Casimir bounds for Cr₁₀ as a polyhedron of 8 triangles, 2 quadrilaterals and 1 hexagon

All 10 sites are Cr³⁺ (s = 3/2). H = Σ J Sᵢ·Sⱼ over 19 bonds (model values, cm⁻¹):
J = 10 on the path 1–2–…–10, 1–3, 1–4, 2–5, 2–7, 3–5, 4–10, 6–9, 6–10, 7–9, 8–10
Bound E₀, the lowest of its 1,048,576 energies, by splitting H into solvable pieces.

Bounds, including those in the coupled state's steps, are rounded outwards (lower ones down, upper ones up). Gaps, the slack and its shares come from the printed numbers.

If H is a sum of pieces, E₀ is at least the sum of their lowest eigenvalues. S(A) sums the spins on the sites A, so S(A)² = Σ s(s+1) + 2Σ Sᵢ·Sⱼ. Two such spins of sizes a and b, coupled to c (written a ⊗ b → c), have S(A)·S(B) = [c(c+1) − a(a+1) − b(b+1)]/2. Images are under the 4 symmetries generated by (2 4)(7 10) and (1 8)(2 7)(3 9)(4 10)(5 6).

Minimizing each bond, E₀ ≥ −19×10×(3/2)×(3/2 + 1) = −712.5. That would need S₂·S(1,3,5,7) = −4×3.75 = −15, below its minimum −10.5.

A star is a site with some of its neighbours. A linear program shares the couplings among stars:
  5 S₂·S(1,3,5,7) ≥ −5×(3/2)×(6 + 1) = −52.5; likewise S₄·S(1,3,5,10), S₇·S(2,6,8,9) and S₁₀·S(4,6,8,9)
  5 S₃·S(1,2,4,5) ≥ −5×(3/2)×(6 + 1) = −52.5; likewise S₉·S(6,7,8,10)
  5 S₅·S(2,3,4,6) ≥ −5×(3/2)×(6 + 1) = −52.5; likewise S₆·S(5,7,9,10)
  5 S₁·S(2,3,4) ≥ −5×(3/2)×(9/2 + 1) = −41.25; likewise S₈·S(7,9,10)
Pairs in several pieces get their full J: 2×5 = 10 on 1–2, 1–3, 2–3, 2–5, 2–7, 3–5, 5–6 (and pairs equivalent by symmetry). So E₀ ≥ −4×52.5 − 2×52.5 − 2×52.5 − 2×41.25 = −502.5. No weights do better: ⟨Sᵢ·Sⱼ⟩ = −3 on 1–2, 1–4, 2–7, 4–10, 7–8, 8–10; −2.25 on 1–3, 2–3, 2–5, 3–4, 4–5, 5–6, 6–7, 6–10, 7–9, 8–9, 9–10; −3.75 on 3–5, 6–9 obeys all such inequalities at this energy. But it makes S(2,3,5)² = 11.25 + 2×(−2×2.25 − 3.75) = −5.25, below its minimum 0.75.

Adding triangles:
  5 S₂·S(1,5,7) ≥ −5×(3/2)×(9/2 + 1) = −41.25; likewise S₄·S(1,5,10), S₇·S(2,6,8) and S₁₀·S(4,6,8)
  2.5 S(1,2,3)² ≥ 2.5×(1/2)×(3/2) = 1.875; likewise S(1,3,4)², S(7,8,9)² and S(8,9,10)²
  2.5 S(2,3,5)² ≥ 2.5×(1/2)×(3/2) = 1.875; likewise S(3,4,5)², S(6,7,9)² and S(6,9,10)²
  10 S₅·S₆ ≥ −10×(3/2)×(3/2 + 1) = −37.5
Pairs in several pieces get their full J: 2×5 = 10 on 1–2, 1–3, 2–3, 2–5, 2–7, 3–5 (and pairs equivalent by symmetry). Subtract the squares' s(s+1) terms, 60×3.75 = 225. So E₀ ≥ −4×41.25 + 4×1.875 + 4×1.875 − 37.5 − 225 = −412.5. Bicliques such as S(1,5)·S(2,3,4) gain nothing.

S(A)², S(B)² and S(A)·S(B) commute, so mixed pieces are solvable too, bonded or not:
  5 S₂·S(1,3,5,7) + 0.8 S(1,3,5,7)² is least at 3/2 ⊗ 4 → 5/2: 5×(−7.5) + 0.8×20 = −21.5 [4 images]
  5 S₅·S(2,3,4,6) + 0.75 S(2,3,4,6)² is least at 3/2 ⊗ 5 → 7/2: 5×(−9) + 0.75×30 = −22.5 [2 images]
  5 S₁·S(2,3,4) + 1.4 S(2,3,4)² is least at 3/2 ⊗ 5/2 → 1: 5×(−5.25) + 1.4×8.75 = −14 [2 images]
  −1.6 S₂·S(6,8,9) + 0.45 S(6,8,9)² is least at 3/2 ⊗ 5/2 → 4: −1.6×3.75 + 0.45×8.75 = −2.0625 [4 images]
  −1.5 S₅·S(7,9,10) + 0.35 S(7,9,10)² is least at 3/2 ⊗ 5/2 → 4: −1.5×3.75 + 0.35×8.75 = −2.5625 [2 images]
  −5 S₁·S₅ ≥ −5×(3/2)×(3/2) = −11.25; likewise S₆·S₈
  −5 S₂·S₄ ≥ −5×(3/2)×(3/2) = −11.25; likewise S₇·S₁₀
Pairs in several pieces get their full J: 2×5 = 10 on 1–2, 2–5, 2–7, 5–6; 5 + 2×1.6 + 2×0.9 = 10 on 1–3, 3–5; 2×1.6 + 2×0.9 − 5 = 0 on 1–5; 1.6 − 1.6 = 0 on 1–7, 2–9; 5 + 2.8 + 1.5 + 0.7 = 10 on 2–3; 2.8 + 1.5 + 0.7 − 5 = 0 on 2–4; 1.6 + 1.5 − 1.5 − 1.6 = 0 on 2–6; 1.5 − 1.5 = 0 on 3–6 (and pairs equivalent by symmetry). Subtract the squares' s(s+1) terms, 34.7×3.75 = 130.125. So E₀ ≥ −4×21.5 − 2×22.5 − 2×14 − 4×2.0625 − 2×2.5625 − 2×11.25 − 2×11.25 − 130.125 = −347.5.

Any state's mean energy bounds E₀ from above. A collinear state with 2, 4, 6, 8 down frustrates 1–3, 3–5, 7–9, 9–10 and gives −15×22.5 + 4×22.5 = −247.5. In a coupled state Sᵢ acts as gᵢS(A) (projection theorem), with g = 1 at first. Joining A to B adds the energy K times the product S(A)·S(B), where K = Σ J gᵢgⱼ over the bonds between them:
  Align S(1,5) to 3: g = 1/2.
  Align S(6,8) to 3: g = 1/2.
  S(1,5) with S₃, 3 ⊗ 3/2 → 5/2: product (8.75 − 12 − 3.75)/2 = −3.5, K = 2×10×(1/2) = 10, energy −35; g scales by (12 − 3.5)/8.75 = 34/35 and 1/35.
  S(1,3,5) with S₇, 5/2 ⊗ 3/2 → 4: product (20 − 8.75 − 3.75)/2 = 3.75, K = 0, energy 0; g scales by (8.75 + 3.75)/20 = 5/8 and 3/8.
  S(1,3,5,7) with S₂, 4 ⊗ 3/2 → 5/2: product (8.75 − 20 − 3.75)/2 = −7.5, K = 2×10×(17/56) + 10×(1/56) + 10×(3/8) = 10, energy −75; g scales by (20 − 7.5)/8.75 = 10/7 and −3/7.
  S(6,8) with S₉, 3 ⊗ 3/2 → 5/2: product (8.75 − 12 − 3.75)/2 = −3.5, K = 2×10×(1/2) = 10, energy −35; g scales by (12 − 3.5)/8.75 = 34/35 and 1/35.
  S₄ with S(6,8,9), 3/2 ⊗ 5/2 → 4: product (20 − 3.75 − 8.75)/2 = 3.75, K = 0, energy 0; g scales by (3.75 + 3.75)/20 = 3/8 and 5/8.
  S(1,2,3,5,7) with S₁₀, 5/2 ⊗ 3/2 → 4: product (20 − 8.75 − 3.75)/2 = 3.75, K = 0, energy 0; g scales by (8.75 + 3.75)/20 = 5/8 and 3/8.
  S(1,2,3,5,7,10) with S(4,6,8,9), 4 ⊗ 4 → 0: product (0 − 20 − 20)/2 = −20, K > 8.7580, energy < −175.16.
So E₀ ≤ −2×35 − 75 − 175.16 = −320.16, with S = 0.

method | certified E₀ | relative gap to −332.43
19 bonds | ≥ −712.50 | 114%
+ 96 stars | ≥ −502.50 | 51%
+ 8 triangles | ≥ −412.50 | 24%
+ 16 bicliques | ≥ −412.50 | 24%
18 pieces as above | ≥ −347.50 | 4.5%
best mixed pieces found (0.3 s) | ≥ −343.87 | 3.4%
SDP, ⟨O†O⟩ ≥ 0 for O linear in the spins (18 moments, <0.1 s) | ≥ −450.01 | 35%
SDP, O quadratic (336 moments, 0.2 s) | ≥ −336.95 | 1.4%
collinear | ≤ −247.50 | 26%
coupled | ≤ −320.16 | 3.7%
matrix-product state (80 multiplets kept, S = 0, 0.9 s) | ≤ −332.43 | 0

Uncertified ⟨Sᵢ·Sⱼ⟩, averaged over images, in the matrix-product state (coupled state in brackets): −2.31 (−2.15) on 1–2, −1.38 (−1.75) on 1–3, −0.53 (−0.13) on 2–3, −2.26 (−2.15) on 2–5, −2.59 (−2.81) on 2–7, −1.15 (−1.75) on 3–5, −2.58 (−1.65) on 5–6. The last split's slack, −332.43 + 347.5 = 15.07, divides among its pieces by how far their means in that state (from unrounded correlations) exceed their minima:
piece | mean | minimum | share with images
5 S₁·S(2,3,4) + 1.4 S(2,3,4)² | −11.23 | −14 | 37%
−1.6 S₂·S(6,8,9) + 0.45 S(6,8,9)² | −1.37 | −2.0625 | 18%
5 S₂·S(1,3,5,7) + 0.8 S(1,3,5,7)² | −20.89 | −21.5 | 16%
−1.5 S₅·S(7,9,10) + 0.35 S(7,9,10)² | −1.78 | −2.5625 | 10%
5 S₅·S(2,3,4,6) + 0.75 S(2,3,4,6)² | −21.88 | −22.5 | 8%
−5 S₂·S₄ | −10.78 | −11.25 | 6%
−5 S₁·S₅ | −10.97 | −11.25 | 4%
Rounding makes the shares total 99%.